How a Zeeman field on C7 polarizes the rest of calicene

Calicene, C₈H₆, has the SMILES C1=CC(=C2C=C2)C=C1, whose order numbers its heavy atoms. It is held planar, with these (y, z) in Å and their images under y → −y: C1 (0.73, −2.14), C2 (1.17, −0.85), C3 (0, 0.02), C4 (0, 1.37), C5 (−0.66, 2.64). Hydrogens lie on the outer bisectors, with C–H = 1.09 Å. Ĥ is the Coulomb Hamiltonian of 8 π electrons (46 more are frozen) in 8 orbitals: π₁² π₂² π₃² π₄² of Hartree–Fock (RHF) in cc-pVDZ, and the 4 virtual π combinations closest to the STO-3G space. Its rounded integrals define a finite-basis problem, not the continuum one. Energies are in Eh, with totals counted from E(RHF) = −306.316 Eh. The Fock levels are π₁ −0.542 (30% on C4), π₂ −0.457 (18% each on C1 and C8), π₃ −0.280 (34% on C3), π₄ −0.274 (34% each on C2 and C7), π₅ 0.197 (37% on C4), π₆ 0.234 (50% each on C5 and C6), π₇ 0.398 (34% each on C1 and C8) and π₈ 0.438 (39% on C3). Percentages are uncertified weights of orbitals on atoms and, below, of vectors in excitations i → a of the RHF determinant (only the largest are listed).

ψ is the lowest of 900 ¹A₁ states (in C₂v), with energy E₀. Let O_b be the π spin S_z on atom b, in Löwdin-orthogonalized projections of the valence STO-3G functions. Adding −εO_a to Ĥ, where a is C7, changes ⟨O_b⟩ by εR_b to first order. Bound R_b, first when b is C8. Bounds are rounded outwards. Widths are taken from the printed bounds; other table entries, intermediate steps and diagnostics use unrounded values.

As an exception, the self-response's ratio to the uncoupled one comes from the printed numbers. Its range is rounded outwards.

R_b = 2⟨f|K⁻¹|g⟩, where K = Ĥ − E₀, and f and g are O_aψ and O_bψ, both triplets. An untimed diagonalization, then verified, supplies ψ and the gap in K ⪰ Δ for each symmetry in which f has a part:
symmetry | states | lowest state | Δ | f consists of | ‖f‖ | ‖g‖ | ⟨f, g⟩
³A₁ | 1160 | 76% π₃ → π₅ | 0.186 | 45% π₄ → π₇ and 20% π₂ → π₅ | 0.2644 | 0.2589 | −0.0608
³B₂ | 1192 | 76% π₄ → π₅ | 0.161 | 37% π₄ → π₅ and 33% π₄ → π₈ | 0.3033 | 0.307 | −0.0702

For any x and y, with residuals r = f − Kx and s = g − Ky, J = ⟨f, y⟩ + ⟨x, s⟩ is off by ⟨r|K⁻¹|s⟩. As ‖2K⁻¹ − 1/Δ‖ ≤ 1/Δ, R_b lies in 2J + (⟨r, s⟩ ± ‖r‖‖s‖)/Δ, summed over symmetries (Barnsley–Robinson). With x = y = 0 this is (−0.06084 ± 0.2644×0.2589)/0.186 + (−0.07022 ± 0.3033×0.3070)/0.161 ≈ [−1.71, 0.19]. Taking x = f/ω, with f's mean excitation energy ω = 0.306 and 0.239, and y likewise, gives −1.0925 + (−0.004155 ± 0.1027×0.06944)/0.186 + (−0.01486 ± 0.1660×0.1487)/0.161 ≈ [−1.40, −1.01]. Later rows make J stationary in larger spaces: the span of O_cψ over all atoms c, or excitations of the determinant. Widths are relative to the uncertified R_b = −1.23.
x and y | dimension | ms | 2J | centre shift | ± | R_b | relative width | R_a
x = y = 0 | 0 | 12 | 0 | −0.763 | 0.946 | [−1.71, 0.19] | 154% | [0.00, 1.90]
x ∝ f, y ∝ g | 2 | 17 | −1.092 | −0.115 | 0.192 | [−1.40, −1.01] | 32% | [1.22, 1.69]
span of all O_cψ | 7 | 16 | −1.1 | −0.145 | 0.158 | [−1.41, −1.08] | 27% | [1.26, 1.64]
singles | 16 | 32 | −0.818 | −0.879 | 0.985 | [−2.69, −0.71] | 161% | [0.96, 3.00]
up to doubles | 172 | 32 | −0.864 | −0.893 | 0.972 | [−2.73, −0.78] | 159% | [1.03, 3.04]
up to triples | 748 | 40 | −1.2 | −0.144 | 0.158 | [−1.51, −1.18] | 27% | [1.39, 1.73]
up to quadruples | 1604 | 66 | −1.212 | −0.101 | 0.104 | [−1.42, −1.20] | 18% | [1.41, 1.63]
up to quintuples | 2180 | 110 | −1.23078 | −0.00358 | 0.0039 | [−1.2383, −1.2304] | 0.64% | [1.4336, 1.4419]

The 7 vectors made from the correlated ψ give an interval 5.9 times narrower than the 172 excitations of the determinant.

For all atoms, beside the uncertified sum over uncoupled RHF orbitals:
b | bonds from C7 | ⟨f, g⟩ | uncoupled | x ∝ f, y ∝ g | span of all O_cψ | up to quintuples | first of all the trial spaces to fix the sign
C7 | 0 | 0.1619 | 0.379 | [1.22, 1.69] | [1.26, 1.64] | [1.4336, 1.4419] | x ∝ f, y ∝ g
C3 | 1 | −0.0209 | −0.035 | [−0.20, −0.02] | [−0.128, −0.086] | [−0.1071, −0.1036] | x ∝ f, y ∝ g
C8 | 1 | −0.1311 | −0.270 | [−1.40, −1.01] | [−1.41, −1.08] | [−1.2383, −1.2304] | x ∝ f, y ∝ g
C1 | 2 | 0.0094 | 0.004 | [0.02, 0.41] | [0.09, 0.41] | [0.2420, 0.2499] | x ∝ f, y ∝ g
C2 | 2 | −0.0220 | −0.065 | [−0.66, −0.20] | [−0.62, −0.24] | [−0.4341, −0.4258] | x ∝ f, y ∝ g
C4 | 2 | 0.0030 | −0.007 | [−0.04, 0.17] | [0.049, 0.106] | [0.0767, 0.0807] | span of all O_cψ
C5 | 3 | 0.0004 | −0.003 | [−0.13, 0.15] | [−0.12, 0.14] | [0.0090, 0.0154] | up to quintuples
C6 | 3 | −0.0007 | −0.004 | [−0.15, 0.14] | [−0.14, 0.13] | [−0.0081, −0.0016] | up to quintuples

Alternation of the sign with the number of bonds provably fails at C2 and C5. The uncoupled estimate has the wrong sign at C4 and C5. By the best bounds on R_a, the self-response is 3.78 to 3.81 times the uncoupled one.